Two qubits with XY exchange, and two modes with longitudinal and transverse coupling

With Pauli matrices X, Y, Z and untruncated oscillators a and b, in units of a's quantum,
H = 0.5(Z₁ + Z₂) + 0.25(X₁X₂ + Y₁Y₂) + a†a + 0.5b†b + 0.6(Z₁ + Z₂)(a + a†) + 0.5(X₁ + X₂)(b + b†).
Bound the ground energy E from below, by sums of squares and by constraints on the ground state's moments.

Bounds are rounded outwards (lower ones down, upper ones up). Gaps and percentages come from the printed numbers, unless stated otherwise.

H is real and commutes with Z₁Z₂(−1)^(b†b) and the relabelling (2 → 1, 1 → 2). A Ritz state with up to 16 quanta gives E ≤ −2.611166, which is S ≈ 1.61 below the uncoupled level at −1.000. Dropping the squares A†A with A = 0.6(Z₁ + Z₂) + a and 0.5A†A with A = X₁ + X₂ + b leaves −1.72 + 0.5(Z₁ + Z₂) − 0.75X₁X₂ + 0.25Y₁Y₂ − 0.72Z₁Z₂, so E ≥ −3.8543, a gap of 0.77 S.

Any other squares A†A may be dropped too, if what remains acts on the qubits alone. Letting A combine a, a†, b, b† and qubit operators of the same symmetry gives −2.8664, closing 79% of that gap. Further terms in A, the best pair first, with the runners-up in brackets:
Y₁Y₂a and Y₁Y₂a†: −2.8348, 82% closed (in their place, the pair with X₁X₂a would reach about −2.8479 and that with Z₁Z₂b −2.8496).
(i(Y₁a + Y₂a)) and (i(Y₁a† + Y₂a†)): −2.7019, 93% closed (in their place, the pair with (X₁Z₂a + Z₁X₂a) would reach about −2.8030 and that with X₁X₂b −2.8206).
(X₁Z₂a + Z₁X₂a) and (X₁Z₂a† + Z₁X₂a†): −2.6453, 97% closed (in their place, the pair with Z₁Z₂b would reach about −2.6719 and that with X₁X₂b −2.6797).
X₁X₂b and X₁X₂b†: −2.6218, 99% closed (in their place, the pair with Z₁Z₂b would reach about −2.6348 and that with Y₁Y₂b −2.6408).

Pruned and rounded, such a certificate is H = R + Σ Qᵢⱼvᵢ†vⱼ, with Q positive semidefinite and given by its lower triangle:
v = (Z₁ + Z₂, i(X₁Y₂ + Y₁X₂), a, Y₁Y₂a),
Q = [0.093; −0.091, 0.093; 0.15, −0.15, 0.251; −0.15, 0.15, −0.249, 0.251].
v = (X₁ + X₂, i(Y₁ + Y₂), b, b†, i(Y₁a + Y₂a), i(Y₁a† + Y₂a†), X₁Z₂a + Z₁X₂a, X₁Z₂a† + Z₁X₂a†),
Q = [0.536; −0.119, 0.098; 0.291, −0.064, 0.339; 0.209, −0.064, 0, 0.161; −0.171, −0.033, −0.044, −0.081, 0.143; −0.129, 0.033, −0.081, −0.044, 0.034, 0.034; 0.129, −0.042, 0.06, 0.06, −0.031, −0.031, 0.036; −0.129, 0.042, −0.06, −0.06, 0.031, 0.031, −0.034, 0.036].
Expanding reproduces H's terms with oscillators, for example:
Z₁a: 0.15 + 0.15 + 0.171 + 0.129 + 0.129 − 0.129 = 0.6
X₁b: 0.291 + 0.209 = 0.5
a†a: 0.251 + 0.251 + 2·0.143 + 2·0.034 + 2·0.036 + 2·0.036 = 1
b†b: 0.339 + 0.161 = 0.5
a: −2·0.033 + 2·0.033 = 0
iY₁b: 0.064 − 0.064 = 0
X₁X₂a: −2·0.042 + 2·0.042 = 0
iX₁Y₂a: 0.15 + 0.15 − 0.171 + 0.129 − 0.129 − 0.129 = 0
Y₁Y₂a: −2·0.033 + 2·0.033 = 0
Z₁Z₂a: 2·0.042 − 2·0.042 = 0
What remains is R = −1.941 + 0.262(Z₁ + Z₂) − 0.582X₁X₂ − 0.45Y₁Y₂ − 0.248Z₁Z₂, whose lowest eigenvalue gives E ≥ −2.73. This short version closes 90% of the first gap.

Allowing every A that is linear in the oscillators is the same as minimizing ⟨H⟩ over moments of degree 2 with all ⟨A†A⟩ ≥ 0, and gives −2.61194. An eigenstate also has ⟨[H, O]⟩ = 0, which that optimum violates. Of the most violated cases, these four gain most, with shares from unrounded bounds:
[H, Z₁a] = −0.6 − 0.6Z₁Z₂ − Z₁a + 0.5i(X₁Y₂a − Y₁X₂a) − i(Y₁ab + Y₁b†a) has the mean 0.0043. Imposed alone, it closes 1.8% of what is left.
[H, Z₁Z₂a] = −0.6(Z₁ + Z₂) − Z₁Z₂a − i(Y₁Z₂ab + Y₁Z₂b†a + Z₁Y₂ab + Z₁Y₂b†a) has the mean −0.0059. Imposed alone, it closes 1.6% of what is left.
[H, X₁Z₂b] = −0.5Z₂ − 0.5iX₁Y₂ − 0.5iY₂b − 0.5X₁Z₂b + iY₁Z₂b + 1.2i(Y₁Z₂ab + Y₁Z₂a†b) − i(X₁Y₂b² + X₁Y₂b†b) has the mean 0.0031. Imposed alone, it closes under 1% of what is left.
[H, X₁X₂a] = 0.6i(X₁Y₂ + Y₁X₂) − X₁X₂a + i(X₁Y₂a + Y₁X₂a) + 1.2i(X₁Y₂a² + X₁Y₂a†a + Y₁X₂a² + Y₁X₂a†a) has the mean 0.0053. Imposed alone, it closes under 1% of what is left.
A ground state has ⟨O†[H, O]⟩ ≥ 0 as well, since O cannot lower its energy. The cases that limit the fourth moments are
O = a²: ⟨1.2(Z₁a†²a + Z₂a†²a) + 2a†²a²⟩ ≤ 0.
O = ab: ⟨0.5(X₁a†b†a + X₂a†b†a) + 0.6(Z₁a†b†b + Z₂a†b†b) + 1.5a†b†ab⟩ ≤ 0.
O = b²: ⟨X₁b†²b + X₂b†²b + b†²b²⟩ ≤ 0.

In the table O runs over the products whose commutator fits the degree, and ⟨Oᵢ†[H, Oⱼ]⟩ is a positive matrix. A row keeps the bound from a subset of its constraints if that came out higher.
constraints | moments | lower bound | gap/S | time
degree 2: squares | 44 | −2.61194 | 4.8e-4 | 20 ms
and [H, O] | 44 | −2.61158 | 2.6e-4 | 20 ms
and O†[H, O] | 44 | −2.61158 | 2.6e-4 | 50 ms
degree 4: squares alone | 189 | −2.61194 | 4.8e-4 | 0.1 s
and O†[H, O] for O = a², ab, b² | 189 | −2.61145 | 1.8e-4 | 0.1 s
and [H, O] | 189 | −2.611246 | 5.0e-5 | 0.1 s
and O†[H, O] | 189 | −2.611246* | 5.0e-5 | 0.4 s
*Proved, but the solver was too inaccurate to tell whether these constraints give more.
Squares of degree 4 alone gain nothing, as their quartic terms cannot cancel. The solver's residuals are bounded with the ground state's ‖aᵏψ‖ ≤ 1.2ᵏ and ‖bᵏψ‖ ≤ 2ᵏ, which follow from taking those powers for O. Maximizing ⟨H⟩ under the last row's constraints gives E ≤ −2.61083 with no trial state.

With ⟨H⟩ held below the Ritz bound, the sixth row encloses these moments of the equal mixture of ground states:
moment | first row's optimum (uncertified) | proved
⟨Z₁⟩ | −0.908 | [−0.9109, −0.9103]
⟨X₁X₂⟩ | 0.168 | [0.165, 0.167]
⟨Y₁Y₂⟩ | −0.016 | [−0.0167, −0.0156]
⟨Z₁a⟩ | −1.027 | [−1.030, −1.028]
⟨X₁b⟩ | −0.347 | [−0.344, −0.340]
⟨a²⟩ | 1.232 | [1.234, 1.236]
⟨a†a⟩ | 1.208 | [1.211, 1.214]
⟨b†b⟩ | 0.417 | [0.405, 0.411]